The order of the S and P 1s 3ℓ levels of charges −1, −1, +4 with masses 1, 1, ∞ in a plane

Particles 1, 2 and 3 have charges −1, −1, +4 and masses 1, 1, ∞, and move in a continuous plane, with 1/r potentials. The first two are identical, with spin ½. With ħ = 1,
H = p₁²/2 + p₂²/2 − 4/r₁ − 4/r₂ + 1/r₁₂,
where r₁ and r₂ are measured from particle 3.
Without the repulsion, the second ³S, the third ¹S, the second ³P and the second ¹P levels coincide, in the shell 1s 3ℓ. Here S means angular momentum 0 with even parity under reflection, and P angular momentum 1. The superscripts 1 and 3 mean symmetry and antisymmetry in the positions of 1 and 2. In all these sectors the continuum starts at E∞ = −32, the 1s energy of the pair (1, 3). Prove in which order the levels lie, by enclosing their binding energies B = E∞ − E.

Bounds and intervals are rounded outwards (lower ends down, upper ends up). So are the percentages, which come from the printed intervals.

First-order perturbation theory, which proves no order, starts from B = 1.280 and raises the energies by these amounts:
level | direct repulsion | exchange | B
³S | 0.593 | −0.035 | 0.722
¹S | 0.593 | 0.035 | 0.652
³P | 0.652 | −0.029 | 0.657
¹P | 0.652 | 0.029 | 0.599
It suggests the energy order ³S < ³P < ¹S < ¹P.

A proof needs an upper bound on one level to fall below a lower bound on another. Bazley's projection replaces 1/r₁₂ by the inverse of the matrix of r₁₂ on j hydrogenic states, which by Cauchy–Schwarz lowers every level. It bounds B for each level and for the next one of its sector:
level | j | B ≤ | next level's B ≤ | exponents of r₁, r₂ in its trial function
³S | 7 | 0.815 | 0.406 | (8, 2) (9.2, 9.2)
¹S | 9 | 0.810 | 0.404 | (8, 2) (9.2, 9.2)
³P | 7 | 0.780 | 0.394 | (8, 0.92) (9.2, 9.2)
¹P | 7 | 0.775 | 0.392 | (8, 2) (9.2, 9.2)

With ρ the bound on the next level, Temple's inequality E ≥ ⟨H⟩ − σ²/(ρ − ⟨H⟩) turns a function of small variance σ² into a lower bound, and Lehmann's method picks the best one. Rayleigh–Ritz gives the upper bound. The functions are those exponentials times angular factors and polynomials of degree up to Ω in r₁, r₂, r₁₂, with exact cusps. Some exponents were tuned beforehand with dozens of terms, which the times leave out. Brackets give the best interval for B so far, Bazley's bound included. A level is refined, up to Ω = 11 or 380 terms, only while its interval overlaps another's, and otherwise keeps its last one.
Ω = 3 (up to 15 terms, 0.8 s): ³S [0.705, 0.815], ¹S [0.49, 0.81], ³P [0.65, 0.78], ¹P [0.672, 0.775]. Nothing new is decided.
Ω = 4 (up to 37 terms, 1 s): ³S [0.763, 0.809], ¹S [0.712, 0.810], ³P [0.705, 0.780], ¹P [0.699, 0.769]. Nothing new is decided.
Ω = 5 (up to 73 terms, 3 s): ³S [0.7725, 0.7751], ¹S [0.732, 0.764], ³P [0.721, 0.780], ¹P [0.7024, 0.7114]. In energy, this puts ³S below ¹S and ¹P; ¹S below ¹P; ³P below ¹P.
Ω = 6 (up to 126 terms, 5 s): ³S [0.77360, 0.77387], ¹S [0.7340, 0.7441], ³P [0.726, 0.766]. In energy, this puts ³S below ³P.
Ω = 7 (up to 199 terms, 9 s): ¹S [0.7343, 0.7382], ³P [0.727, 0.740]. Nothing new is decided.
Ω = 8 (up to 295 terms, 20 s): ¹S [0.7343, 0.7364], ³P [0.7273, 0.7296]. In energy, this puts ¹S below ³P.

So the energies obey ³S < ¹S < ³P < ¹P. Between neighbours whose order is proved, B falls by 4.8 to 5.2% from ³S to ¹S, 0.64 to 1.3% from ¹S to ³P and 2.1 to 3.8% from ³P to ¹P. First order misplaces ³P below ¹S. Upper bounds on the energies alone would have put, for example, ¹P below ³P at Ω = 3.